A pseudospin-7/2 Bose gas with collision energies 4, 6, 0, 9: bounds for all particle numbers

N bosons share the 8 states of a pseudospin f = 7/2, such as the lowest Landau level of a sphere with 7 vortices. With n_F the number of pairs of total spin F = 1, 3, 5, 7,
H = 4 n₁ + 6 n₃ + 9 n₇.
Bound the ground-state energy E_N for every N, and the energy per pair e = lim 2E_N/N².

Bounds are rounded outwards (lower ones down, upper ones up), and the certificate's constant down. Gaps and percentages come from the printed numbers.

The energy per pair is linear in the fractions x_F of pairs with each F, and any condensate bounds it from above. In one Zeeman state the x_F are squared Clebsch–Gordan coefficients, and the energies are about 9 for |7/2⟩, 4.846 for |5/2⟩, 5.783 for |3/2⟩ and 5.524 for |1/2⟩. The lowest has x = (0, 0, 6/13, 7/13). Among all superpositions of two Zeeman states, the following have the two lowest interior minima. The state √p |5/2⟩ + √(1 − p) |−5/2⟩ has (63/13) p² + (63/13) (1 − p)² + (31037/6006) p(1 − p), which is 89249/24024 ≤ 3.715 at p = 1/2. The state √p |5/2⟩ + √(1 − p) |−3/2⟩ has (63/13) p² + (827/143) (1 − p)² + (4416/1001) p(1 − p), which is 14341/3850 ≤ 3.725 at p = 23/40. A search over all 8 amplitudes finds nothing below the best of these, so e ≤ 3.715, with x ≈ (0.1488, 0.0947, 0.4730, 0.2835).

For k = 1, …, 7, the rank-k multipole's square, N + 2 Σ R_k(F) n_F with the 6j symbol R_k(F) = 8{7/2 7/2 F; 7/2 7/2 k}, isn't negative. So G_k = Σ R_k(F) x_F ≥ −1/(N − 1), which tends to 0. Minimizing over the x_F under such conditions bounds e from below. Start from e ≥ 0 at x₅ = 1, and each time impose the violated one that gains most. Bounds come from the unrounded minima.
1. G₂ = (85 x₁ + 5 x₃ − 55 x₅ + 49 x₇)/105 is −11/21 there. Imposing G₂ ≥ 0 gives e ≥ 1.571, at x₁ = 11/28 and x₅ = 17/28. In its place, G₁ (which was −0.048) would give 0.519 and G₃ (which was −0.013) would give 0.187.
2. G₁ = (−59 x₁ − 39 x₃ − 3 x₅ + 49 x₇)/63 is −25/63 there. Imposing G₁ ≥ 0 gives e ≥ 3.181, at x₁ = 7/36, x₅ = 7/13 and x₇ = 125/468. In its place, G₃ (which was −0.25) would give 3.164 and G₆ (which was −0.056) would give 1.979.
3. G₃ = (−143 x₁ + 93 x₃ − 3 x₅ + 49 x₇)/231 is −7/99 there. Imposing G₃ ≥ 0 gives e ≥ 3.651, at x₁ ≈ 0.146, x₃ ≈ 0.093, x₅ ≈ 0.482 and x₇ ≈ 0.279.
All 7 now hold. As Σ x_F = 1,
4 x₁ + 6 x₃ + 9 x₇ ≥ 3.6505 + 6.71 G₂ + 1.04 G₁ + 6.64 G₃,
so for every N, 3.6505 N(N − 1) − 14.39 N ≤ 2E_N ≤ (89249/24024) N(N − 1). This certificate is rounded. The unrounded one, which isn't printed, proves the stronger 3.651.

Unrounded, the best condensate has G₁ = 0, G₂ ≈ 0.0095, G₃ = 0, G₄ ≈ 0.24, G₅ ≈ 0.17, G₆ ≈ 0.058, G₇ ≈ 0.14. With its energy rounded up to 3.715, the excess of 0.0645 over 3.6505 comes from the certificate's terms (multiplier times value in the unrounded state), led by 6.71·0.00952 for G₂ (99%). The other 1% is rounding.

Any q of the bosons have at least the q-particle ground energy, so that energy per pair also bounds e. It can be taken for the plain H, or after subtracting the best multiples of the G_k.
q | levels | e ≥, plain | e ≥, with G_k | gap | time
2 | 4 | 0.000 | 3.651 | 4.2% | <1 ms
3 | 10 | 1.341 | 3.651 | 4.2% | 50 ms
4 | 24 | 1.866 | 3.651 | 4.2% | 70 ms
6 | 94 | 2.614 | 3.651 | 4.2% | 0.1 s
8 | 289 | 2.955 | 3.651 | 4.2% | 0.2 s
Gaps are shares of 21/4 − 3.715, the gain over the mean pair energy. So 3.651 ≤ e ≤ 3.715, with the lower bound from the unrounded certificate. With the energy capped at that upper bound, the linear program proves that the optimal condensate has 0.134 ≤ x₁ ≤ 0.149 and a spin per boson, √(15.75 G₁), of at most 0.99.

At finite N, the bounds on E_N are:
N | ≥ (same certificate) | ≥ (linear program at this N) | ≤ (diagonalization) | ≤ (condensate)
6 | 11.5 | 18.4 | 39.3 | 55.8
8 | 44.6 | 50.0 | 82.8 | 104.1
9 | 66.6 | 70.6 | 109.1 | 133.8
12 | 154.5 | 154.6 | 210.7 | 245.2
16 | 322.9 | 323.0 | 402.5 | 445.8